Solvable potentials from below for a cosh-type well in three-dimensional hyperbolic space

(a) A particle in three-dimensional hyperbolic space of curvature −1 has H = −∇² + V with V = (1/4) cosh⁴r − 8 sech⁴r (ħ²/2m = 1), where r is the distance from a fixed point. E₀ < E₁ < … are its levels among radial states. Bound the first levels from below, each by its own solvable potential, and enclose the spacing E₁ − E₀.
(b) As in (a), with V = (1/2) cosh⁴r − 8 sech⁴r.

Bounds are rounded outwards (lower ones down, upper ones up). Percentages and bounds on E₁ − E₀ come from the rounded numbers as printed.

(a) Here ∇²ψ = ψ″ + 2ψ′ coth r, with weight sinh²r. Put y = sech²r ∈ (0, 1], so that y′ = −2y tanh r, tanh²r = 1 − y and V = 1/(4y²) − 8y².

By the min–max principle, V ≥ V₀ + C everywhere puts each level at least C above the matching level of V₀. The best V₀ can differ for each n.

Level n = 0. The Pöschl–Teller potential V₀ = −336y/25 has levels eₙ = 1 − (11/5 − 2n)² for n < 11/10, and a continuum from 1. Since
  y²(V − V₀ − 28/5) = 1/4 − 28y²/5 + 336y³/25 − 8y⁴ = (y − 5/12)²[(1 − y)(92/75 + 8y) + 31/150] + 1/864 + y/54 ≥ 0
min–max gives E₀ ≥ −96/25 + 28/5 = 44/25.

Level n = 1. The Pöschl–Teller potential V₀ = −20y has levels eₙ = 1 − (3 − 2n)² for n < 3/2, and a continuum from 1. Since
  y²(V − V₀ − 8) = 1/4 − 8y² + 20y³ − 8y⁴ = (y − 1/3)²[y(44/3 − 8y) + 8/9] + (16/9)(y − 7/24)² ≥ 0
min–max gives E₁ ≥ 8.

Level n = 2. The Pöschl–Teller potential V₀ = −56y has levels eₙ = 1 − (6 − 2n)² for n < 3, and a continuum from 1. Since
  y²(V − V₀ − 404/25) = 1/4 − 404y²/25 + 56y³ − 8y⁴ = (y − 1/5)²[y(264/5 − 8y) + 132/25] + 97/2500 ≥ 0
min–max gives E₂ ≥ −3 + 404/25 = 329/25.

Upper bounds. The eigenvalues of H on any two-dimensional subspace, its Ritz values, lie above E₀ and E₁ in turn. Take φ = sech⁴r and the orthogonal χ = (y − 2/3)φ. Matrix elements are taken as (g, Hh) = ∫(g′h′ + Vgh). Averaging over the normalized φ², ⟨yⁿ⁺¹⟩/⟨yⁿ⟩ = 2(n + 3)/(2n + 9), so ⟨1/y²⟩ = 35/8, ⟨1/y⟩ = 7/4, ⟨y⟩ = 2/3, ⟨y²⟩ = 16/33, ⟨y³⟩ = 160/429 and ⟨y⁴⟩ = 128/429. Then
  (φ, Hφ) = ⟨1/(4y²) + 16 − 16y − 8y²⟩ = 35/32 + 16 − 32/3 − 128/33 = 897/352
  (φ, Hχ) = ⟨−1/(6y²) + 1/(4y) − 32/3 + 104y/3 − 56y²/3 − 8y³⟩ = −35/48 + 7/16 − 32/3 + 208/9 − 896/99 − 1280/429 = 37/312
  (χ, Hχ) = ⟨1/(9y²) − 1/(3y) + 265/36 − 352y/9 + 580y²/9 − 76y³/3 − 8y⁴⟩ = 35/72 − 7/12 + 265/36 − 704/27 + 9280/297 − 12160/1287 − 1024/429 = 6181/10296
  ‖χ‖² = ⟨4/9 − 4y/3 + y²⟩ = 4/9 − 8/9 + 16/33 = 4/99
The Ritz values solve (E − 897/352)(E − 6181/416) = 15059/43264, so E₀ ≤ 19913/2288 − √((28165/4576)² + 15059/43264) < 2.53 and E₁ ≤ 19913/2288 + √((28165/4576)² + 15059/43264) < 14.89.

So 1.76 ≤ E₀ ≤ 2.53 and 8.00 ≤ E₁ ≤ 14.89, which gives 5.47 ≤ E₁ − E₀ ≤ 13.13. Numerically (not certified) the levels are 2.305, 12.361 and 25.611, so the lower bounds 1.76, 8.00 and 13.16 miss by 5.4%, 43% and 124% of the first spacing.

(b) Put y = sech²r ∈ (0, 1], so that y′ = −2y tanh r, tanh²r = 1 − y and V = 1/(2y²) − 8y².

Level n = 0. The Pöschl–Teller potential V₀ = −63y/4 has levels eₙ = 1 − (5/2 − 2n)² for n < 5/4, and a continuum from 1. Since
  y²(V − V₀ − 47/6) = 1/2 − 47y²/6 + 63y³/4 − 8y⁴ = (y − 1/2)²[(1 − y)(1/4 + 8y) + 5/3] + (1/48)(1 − y) ≥ 0
min–max gives E₀ ≥ −21/4 + 47/6 = 31/12.

Level n = 1. The Pöschl–Teller potential V₀ = −30y has levels eₙ = 1 − (4 − 2n)² for n < 2, and a continuum from 1. Since
  y²(V − V₀ − 119/9) = 1/2 − 119y²/9 + 30y³ − 8y⁴ = (y − 1/3)²[y(74/3 − 8y) + 37/9] + 7/162 ≥ 0
min–max gives E₁ ≥ −3 + 119/9 = 92/9.

Level n = 2. The Pöschl–Teller potential V₀ = −56y has levels eₙ = 1 − (6 − 2n)² for n < 3, and a continuum from 1. Since
  y²(V − V₀ − 21) = 1/2 − 21y² + 56y³ − 8y⁴ = (y − 1/4)²[y(52 − 8y) + 7/2] + 2(y − 3/8)² ≥ 0
min–max gives E₂ ≥ −3 + 21 = 18.

Upper bounds. Take φ = sech⁵r and the orthogonal χ = (y − 8/11)φ. Averaging over the normalized φ², ⟨yⁿ⁺¹⟩/⟨yⁿ⟩ = 2(n + 4)/(2n + 11), so ⟨1/y²⟩ = 21/8, ⟨1/y⟩ = 3/2, ⟨y⟩ = 8/11, ⟨y²⟩ = 80/143, ⟨y³⟩ = 64/143 and ⟨y⁴⟩ = 896/2431. Then
  (φ, Hφ) = ⟨1/(2y²) + 25 − 25y − 8y²⟩ = 21/16 + 25 − 200/11 − 640/143 = 8363/2288
  (φ, Hχ) = ⟨−4/(11y²) + 1/(2y) − 200/11 + 585y/11 − 321y²/11 − 8y³⟩ = −21/22 + 3/4 − 200/11 + 4680/121 − 25680/1573 − 512/143 = 2425/6292
  (χ, Hχ) = ⟨32/(121y²) − 8/(11y) + 3321/242 − 7760y/121 + 11577y²/121 − 411y³/11 − 8y⁴⟩ = 84/121 − 12/11 + 3321/242 − 62080/1331 + 926160/17303 − 26304/1573 − 7168/2431 = 317703/588302
  ‖χ‖² = ⟨64/121 − 16y/11 + y²⟩ = 64/121 − 128/121 + 80/143 = 48/1573
The Ritz values solve (E − 8363/2288)(E − 105901/5984) = 5880625/1208064, so E₀ ≤ 151005/14144 − √((1092371/155584)² + 5880625/1208064) < 3.32 and E₁ ≤ 151005/14144 + √((1092371/155584)² + 5880625/1208064) < 18.04.

So 2.58 ≤ E₀ ≤ 3.32 and 10.22 ≤ E₁ ≤ 18.04, which gives 6.90 ≤ E₁ − E₀ ≤ 15.46. Numerically (not certified) the levels are 3.228, 15.188 and 30.661, so the lower bounds 2.58, 10.22 and 18.00 miss by 5.4%, 42% and 106% of the first spacing.